Confining the equilibrium size of ¹A₁′ in two electrons on six charges 1/4 (centred trigonal bipyramid)

Two electrons move in the continuum around fixed point charges: X(2) and X(3) are the poles of a trigonal bipyramid and X(4), X(5) and X(6) its equator, all at a distance R from X(1) at its centre. In atomic units Ĥ = h₁ + h₂ + 1/r₁₂ + C/R, with h = −∇²/2 − (1/4)/r_X(1) − (1/4)/r_X(2) − (1/4)/r_X(3) − (1/4)/r_X(4) − (1/4)/r_X(5) − (1/4)/r_X(6). Here C/R is the centres' exact repulsion, so C is 5·(1/16)/1 + 6·(1/16)/1.414 + 3·(1/16)/1.732 + (1/16)/2 ≈ 0.717. The point group is D3h, with X(1) at (0, 0, 0)R, X(2) at (0, 0, 1.00)R and X(4) at (1.00, 0, 0)R and the others placed by symmetry. E(R) is the lowest level in ¹A₁′ (totally symmetric). Where is its minimum, with the shape held fixed?

Bounds are rounded outwards (lower ones down, upper ones up), C is rounded down in the bound for small R, and each chord's constant term comes from its rounded slope. Gaps and the percentage come from the printed numbers, and the gaps are rounded up.

At each size, h is replaced by certified lower bounds on its levels, and 1/r₁₂ by the smaller (Q r₁₂ Q)⁻¹ on a set Q of orbital pairs. That is Bazley's lower bound on E, and it also gives a ρ below the next level. A normalized ψ of K correlated Gaussians gives the upper bound λ, with residual r = (Ĥ − λ)ψ. For a shift c that makes Ĥ + c positive, (Ĥ − E)(Ĥ − ρ)/(Ĥ + c) ≥ 0. This weighted form of Temple's inequality puts E within the gap μ(ρ + c)/(ρ − λ) of λ, for a certified μ ≥ ⟨r|(Ĥ + c)⁻¹|r⟩, rounded up far enough to cover the rounding of λ. An uncertified scan with a small basis locates the well and guides the choice of sizes. At R = 1.85, where ρ = −0.179 and c = 1.053:

K | λ | weighted gap
8 | −0.2886 | 0.00236·0.874/0.1096 ≤ 0.0189
16 | −0.28942 | 0.000402·0.874/0.11042 ≤ 0.00319
32 | −0.289556 | 5.43×10⁻⁵·0.874/0.110556 ≤ 0.000430
64 | −0.2895733 | 6.62×10⁻⁶·0.874/0.1105733 ≤ 0.0000524
128 | −0.28957521 | 1.16×10⁻⁶·0.874/0.11057521 ≤ 0.00000917

The well's lowest upper bound is U = −0.28957521, at R = 1.85. Other sizes, each with its own c, can do with fewer Gaussians where they lie well above that:

R | Bazley | ρ | K | λ | weighted gap | best lower bound L | seconds
0.9 | −0.1817 | 0.003 | 8 | −0.1680 | 0.00293·1.577/0.1710 ≤ 0.0271 | −0.1817 | 25
1.5 | −0.2901 | −0.153 | 32 | −0.282011 | 4.84×10⁻⁵·1.159/0.129011 ≤ 0.000435 | −0.282446 | 31
1.77 | −0.2957 | −0.175 | 128 | −0.28927672 | 9.07×10⁻⁷·1.05/0.11427672 ≤ 0.00000834 | −0.28928506 | 140
1.83 | −0.2954 | −0.178 | 128 | −0.28955876 | 8.14×10⁻⁷·0.871/0.11155876 ≤ 0.00000636 | −0.28956512 | 150
1.85 | −0.2954 | −0.179 | 128 | −0.28957521 | 1.16×10⁻⁶·0.874/0.11057521 ≤ 0.00000917 | −0.28958438 | 130
1.868 | −0.2955 | −0.180 | 128 | −0.28955987 | 9.21×10⁻⁷·0.857/0.10955987 ≤ 0.00000721 | −0.28956708 | 140
1.93 | −0.2946 | −0.183 | 128 | −0.28930479 | 7.14×10⁻⁷·0.846/0.10630479 ≤ 0.00000569 | −0.28931048 | 140
2.25 | −0.2885 | −0.190 | 32 | −0.284371 | 6.44×10⁻⁵·0.752/0.094371 ≤ 0.000514 | −0.284885 | 28
4.5 | −0.2215 | −0.181 | 8 | −0.2197 | 0.00162·0.46/0.0387 ≤ 0.0193 | −0.2215 | 15
9.5 | −0.1423 | −0.139 | 8 | −0.1408 | 0.00185·0.256/0.0018 ≤ 0.2632 | −0.1423 | 15
20 | −0.1019 | −0.103 | 8 | −0.089 | no bound | −0.1019 | 26

Scaling lengths by R turns R²Ĥ into a kinetic energy plus R times a fixed potential, so R²E is concave and lies above its chords. Between sizes a and b, R²(E − U) is therefore at least its own chord less |U|(R − a)(b − R). Give each size with L > U the reach w = R√((L − U)/|U|), rounded down. By Cauchy–Schwarz, E stays above U between two sizes whose reaches add up to more than the step between them:

R | L − U | w | w + next w, against the step
0.9 | 0.10787521 | 0.549 | 0.784 > 0.6
1.5 | 0.00712921 | 0.235 | 0.291 > 0.27
1.77 | 0.00029015 | 0.056 | 0.0668 > 0.06
1.83 | 0.00001009 | 0.0108 | —
1.85 | −0.00000917 | no reach | —
1.868 | 0.00000813 | 0.00989 | 0.06819 > 0.062
1.93 | 0.00026473 | 0.0583 | 0.3443 > 0.32
2.25 | 0.00469021 | 0.286 | 2.466 > 2.25
4.5 | 0.06807521 | 2.18 | 8.95 > 5
9.5 | 0.14727521 | 6.77 | 22.87 > 10.5
20 | 0.18767521 | 16.1 | —

For small R, uniting the centres and dropping the electrons' repulsion (1s², charge 3/2) gives E ≥ −2.25 + 0.7171/R, which is at least 0.14 up to R = 0.3. Its reach there is 0.365, and 0.914 > 0.6 joins it to R = 0.9. For large R, the lowest level of h is above −0.0939 at R = 20 and never falls on stretching (Lieb and Simon), so from there on E ≥ −0.1878 > U. Over all R, then, E is lowest between R = 1.83 and 1.868 (±1.0%). The chords there, rounded down to R²E ≥ 0.98635415 − 1.06889551R and 0.99454132 − 1.07332101R, keep E above −0.2895861 and −0.2895853, so that minimum is in [−0.2895861, −0.28957521]. Bazley's bounds alone first exceed U at R = 0.9 and 2.25, going outwards.